A positive trion: a lower bound from the local energy, built term by term

Particles 1, 2 and 3 move with masses 10, 10 and 1 and charges 1, 1 and −1, and their centre of mass is at rest. The distances of 1 and 2 from 3 are a and b, and from each other u. Throughout, ∇² stands for Σ∇ᵢ²/mᵢ and ∇f·∇g for Σ∇ᵢf·∇ᵢg/mᵢ, summed over the moving particles. E is the ground-state energy. In units with ħ = 1, in which the Coulomb energy of unit charges at unit distance is 1,
  H = −∇²/2 + V, with V = −1/a − 1/b + 1/u.
A large variational calculation gives E ≈ −0.501800 (computed), and the continuum starts at −5/11. The task is to prove a lower bound without a basis set.

Use Hylleraas's coordinates s = a + b, t = a − b and u. Let p = ab, and let c = (a² + b² − u²)/(2ab) be the cosine of the angle at 3. So V = 1/u − s/p, and the configurations are |t| ≤ u ≤ s. The lowest state is unique and has no nodes, so it is a function of s, t and u that is even in t. With Δ = ∇²,
  |∇s|² = 11/5 + 2c, |∇t|² = 11/5 − 2c, |∇u|² = 1/5, ∇s·∇t = 0, ∇s·∇u = s(1 − c)/(10u), ∇t·∇u = t(1 + c)/(10u), Δs = 11s/(5p), Δt = −11t/(5p), Δu = 2/(5u).

The local energy of φ = exp(−S) is
  W = Hφ/φ = V + ΔS/2 − |∇S|²/2.
For any state ψ of this form, integration by parts gives ⟨ψ|H − W|ψ⟩ = ∫|∇ψ − ψ∇φ/φ|²/2 ≥ 0, so E ≥ inf W (Barta's inequality). Here S must be finite inside the region. It may have cusps, but no kink across a surface, which would add a delta function to W. W is concave in the coefficients of S, so optimizing them is a convex problem with one constraint for each configuration, and only a few constraints are active. Adding a multiple of f to S changes W at the rate Δf/2 − ∇S·∇f. It can raise the best bound by at most its coefficient times the sum of these rates, weighted by the active constraints' Lagrange multipliers. Limits are for ε → 0⁺. Where W diverges, the constraint is that its leading coefficient is not negative, and the rates are those of that coefficient. The rates use the printed coefficients. Multipliers and optimized values are only computed. The multipliers add up to 1, apart from those where W diverges, and negligible ones are left out. “Proved” means that W ≥ the bound, with its denominators cleared, was verified rigorously for all configurations by Bernstein subdivision. Proved bounds are rounded down, and the gaps and their percentages come from the bounds and E as printed.

Start with S = αs + βu, for which
  W = (β + 5)/(5u) − 11α²/10 − β²/10 − αβs(1 − c)/(10u) + (11α − 10)s/(10p) − α²c.
With β = 0 and α = 0.91, E ≥ −1.74 is proved, which leaves a gap of 1.2 to the computed E.
At the optimum, the active constraints are:
  (1) s = 2/ε, t = 1/ε, u = 1/ε (both far away, in line on the same side of 3): W → −2.1α² − 0.1β², multiplier 1
  (2) s = 2 + ε, t = 2, u = 2 (particle 2 at 3, in line on the same side of 3): εW → 2.2α − 2, multiplier 1.7

Each new term comes from a scan of simple ones, with constants sized from the variational wave function. Every candidate in turn is added, with all the coefficients roughly optimized, and one is picked by how much of the gap it closes, with a penalty for a long Δf. The other candidates shown are sampled afterwards, favouring those that gain, but leaving out any that beat it or nearly tie. Pairs of the candidates shown are tried too, though some may be skipped. A pair is kept only if it looks clearly better than those tried that include the term picked and have no tiny coefficient. The search also tries dropping a term that it added earlier, or changing any constant in it. These tries are reported only when they are adopted.

Round 1. About 80 candidates are tried for a term γf, including these:
  f = a²/(1 + a) + b²/(1 + b), Δf = 33/(5(1 + a)) − 33a/(5(1 + a)²) + 11a²/(5(1 + a)³) + 33/(5(1 + b)) − 33b/(5(1 + b)²) + 11b²/(5(1 + b)³).
  f = t⁴/(2 + s)³, Δf = 12t²(11 − 10c)/(5(2 + s)³) − 44t⁴/(5p(2 + s)³) − 33st⁴/(5p(2 + s)⁴) + 12t⁴(11 + 10c)/(5(2 + s)⁵).
  f = a²/(5 + a) + b²/(5 + b), Δf = 33/(5(5 + a)) − 33a/(5(5 + a)²) + 11a²/(5(5 + a)³) + 33/(5(5 + b)) − 33b/(5(5 + b)²) + 11b²/(5(5 + b)³).
  f = ln(2 + a) + ln(2 + b), Δf = 11/(5a(2 + a)) − 11/(10(2 + a)²) + 11/(5b(2 + b)) − 11/(10(2 + b)²).
With all the coefficients optimized again:
  f | rates at (1), (2) | weighted sum | best γ | bound
  a²/(1 + a) + b²/(1 + b) | −3.8, 0 | −3.8 | −2.2 | −1.09
  t⁴/(2 + s)³ | 0.72, −1.5 | −1.8 | no gain (meaning under about 1% of what is left to gain)
  a²/(5 + a) + b²/(5 + b) | −3.8, 0 | −3.8 | −1.3 | −0.89
  ln(2 + a) + ln(2 + b) | 0, 1.1 | 1.9 | 2.7 | −0.92
Keep a²/(5 + a) + b²/(5 + b), so that S = αs + βu + γ(a²/(5 + a) + b²/(5 + b)).
With γ = −1.3, β = 0.6 and α = 1.2, E ≥ −0.91 is proved, which leaves a gap of 0.41.
At the optimum, the active constraints are:
  (1) s = 3, t = 2, u = 2 (in line on the same side of 3): multiplier 0.85
  (2) s = 1001.3, t = 1000, u = 1001.3 (in line on opposite sides of 3): multiplier 0.15

Round 2. About 80 candidates are tried for a term δf, including these:
  f = t²/s, Δf = 22/(5s) + 22t²/(5s³) − 33t²/(5sp) − 4c/s + 4t²c/s³.
  f = st²/(s² + t²), Δf = 2s(s⁶ − 69s⁴t² + 20s⁴u² − 45s²t⁴ − 80s²t²u² + 25t⁶ + 60t⁴u²)/(5(s² + t²)³(s² − t²)).
  f = su, Δf = s(3 − c)/(5u) + 11su/(5p). It makes ε²W → −δ²/10 at s = 1/ε + 2, t = 0, u = 2, so δ = 0.
  f = t²/u, Δf = −2t²(1 + c)/(5u³) + 22/(5u) − 22t²/(5up) − 4c/u.
With all the coefficients optimized again:
  f | rates at (1), (2) | weighted sum | best δ | bound
  t²/s | −1.6, −0.59 | −1.4 | −0.16 | −0.72
  st²/(s² + t²) | −1.2, 0.22 | −0.99 | −0.21 | −0.73
  t²/u | −3.7, 1.1 | −3.0 | −0.14 | −0.63
Keep t²/u, so that S = αs + βu + γ(a²/(5 + a) + b²/(5 + b)) + δt²/u.
With δ = −0.14, γ = −0.4, β = 0.4 and α = 0.8, E ≥ −0.635 is proved, which leaves a gap of 0.13.
At the optimum, the active constraints are:
  (1) s = 3.8, t = 2.01, u = 2.66 (65° apart as seen from 3): multiplier 0.99
  (2) s = 0.2, t = 0, u = 0.2 (in line on opposite sides of 3): multiplier 0.01
Constraint (2) lies on s = u, t = 0, where
  W = (22α + β + 21δ − 15)/(5u) + 33γ/(5(5 + 0.5u)) − 33γu/(10(5 + 0.5u)²) + 11γu²/(20(5 + 0.5u)³) − (α + β + γu/(5 + 0.5u) − 0.25γu²/(5 + 0.5u)²)²/10.

Round 3. About 70 candidates are tried for a term ηf, including these:
  f = ln(0.5 + s − u), Δf = −2/(5u(0.5 + s − u)) + 11s/(5p(0.5 + s − u)) − 2(6 + 5c)/(5(0.5 + s − u)²) + s(1 − c)/(5u(0.5 + s − u)²).
  f = su. It makes ε²W → −η²/10 at s = 1/ε + 2, t = 0, u = 2, so η = 0.
  f = st²/(s² + t²).
  f = u²/(2 + s)², Δf = 6/(5(2 + s)²) + 4s(c − 1)/(5(2 + s)³) − 22su²/(5p(2 + s)³) + 6u²(11 + 10c)/(5(2 + s)⁴).
  f = ln(5 + s − u), Δf = −2/(5u(5 + s − u)) + 11s/(5p(5 + s − u)) − 2(6 + 5c)/(5(5 + s − u)²) + s(1 − c)/(5u(5 + s − u)²).
With all the coefficients optimized again:
  f | rates at (1), (2) | weighted sum | best η | bound
  ln(0.5 + s − u) | −0.74, 42 | −0.31 | −0.032 | −0.627
  st²/(s² + t²) | −0.255, 21 | −0.042 | no gain
  u²/(2 + s)² | 0.075, −0.073 | 0.074 | 0.86 | −0.601
  ln(5 + s − u) | −0.086, 4.2 | −0.043 | −1.4 | −0.596
Keep ln(5 + s − u), so that S = αs + βu + γ(a²/(5 + a) + b²/(5 + b)) + δt²/u + η ln(5 + s − u).
With η = −1.4, δ = −0.11, γ = −0.6, β = −0.06 and α = 1.095, E ≥ −0.598 is proved, which leaves a gap of 0.096.
At the optimum, the active constraints are:
  (1) s = 6.78, t = 4.52, u = 4.52 (in line on the same side of 3): multiplier 0.47
  (2) s = 1.81, t = 0, u = 1.45 (106° apart as seen from 3): multiplier 0.36
  (3) s = 87.06, t = 85.6, u = 87.06 (in line on opposite sides of 3): multiplier 0.1
  (4) s = 3.97, t = 2.19, u = 2.76 (61° apart as seen from 3): multiplier 0.07

Round 4. About 70 candidates are tried for a term ζf, including these:
  f = t²/(2 + s)², Δf = 2(11 − 10c)/(5(2 + s)²) − 22t²/(5p(2 + s)²) − 22st²/(5p(2 + s)³) + 6t²(11 + 10c)/(5(2 + s)⁴).
  f = t²/s.
  f = t²/(10 + s²), Δf = 2(11 − 10c)/(5(10 + s²)) − 22t²/(5p(10 + s²)) − 2t²(11 + 10c)/(5(10 + s²)²) − 22s²t²/(5p(10 + s²)²) + 8s²t²(11 + 10c)/(5(10 + s²)³).
  f = a²/(1 + a) + b²/(1 + b).
  f = st²/(s² + t²).
  f = t²/(2 + s)³, Δf = 2(11 − 10c)/(5(2 + s)³) − 22t²/(5p(2 + s)³) − 33st²/(5p(2 + s)⁴) + 12t²(11 + 10c)/(5(2 + s)⁵).
  f = a²/(2 + a) + b²/(2 + b), Δf = 33/(5(2 + a)) − 33a/(5(2 + a)²) + 11a²/(5(2 + a)³) + 33/(5(2 + b)) − 33b/(5(2 + b)²) + 11b²/(5(2 + b)³).
With all the coefficients optimized again:
  f | rates at (1), (2), (3), (4) | weighted sum | best ζ | bound
  t²/(2 + s)² | 0.031, 0.19, −0.020, 0.016 | 0.082 | 0.45 | −0.582
  t²/s | −0.16, 1.5, −0.54, 0.027 | 0.41 | 0.055 | −0.582
  t²/(10 + s²) | 0.052, 0.21, −0.021, 0.0033 | 0.098 | 0.26 | −0.588
  a²/(1 + a) + b²/(1 + b) | −1.03, 1.27, 1.41, −0.156 | 0.10 | 0.058 | −0.592
  st²/(s² + t²) | −0.37, 1.5, 0.16, −0.31 | 0.36 | 0.011 | −0.594
  t²/(2 + s)³ | 0.013, 0.050, −0.00038, 0.0099 | 0.025 | 1.4 | −0.579
  a²/(2 + a) + b²/(2 + b) | −0.902, 1.05, 1.31, −0.101 | 0.078 | 0.077 | −0.592
Keep t²/(2 + s)³, so that S = αs + βu + γ(a²/(5 + a) + b²/(5 + b)) + δt²/u + η ln(5 + s − u) + ζt²/(2 + s)³.
With ζ = 1.4, η = −1.4, δ = −0.13, γ = −0.58, β = −0.15 and α = 1.1, E ≥ −0.581 is proved, which leaves a gap of 0.079.
The search went further, but those steps are left out, as each gained little or was not proved.

In all, S = 1.1s − 0.15u − 0.58(a²/(5 + a) + b²/(5 + b)) − 0.13t²/u − 1.4 ln(5 + s − u) + 1.4t²/(2 + s)³
gives E ≥ −0.581. The gap is 6.4% of the first one, and 170% of the binding energy. Optimized, all the terms give −0.579, and leaving out one that was added earlier would give:
  without a²/(5 + a) + b²/(5 + b): −0.81
  without t²/u: −0.79
  without ln(5 + s − u): −0.611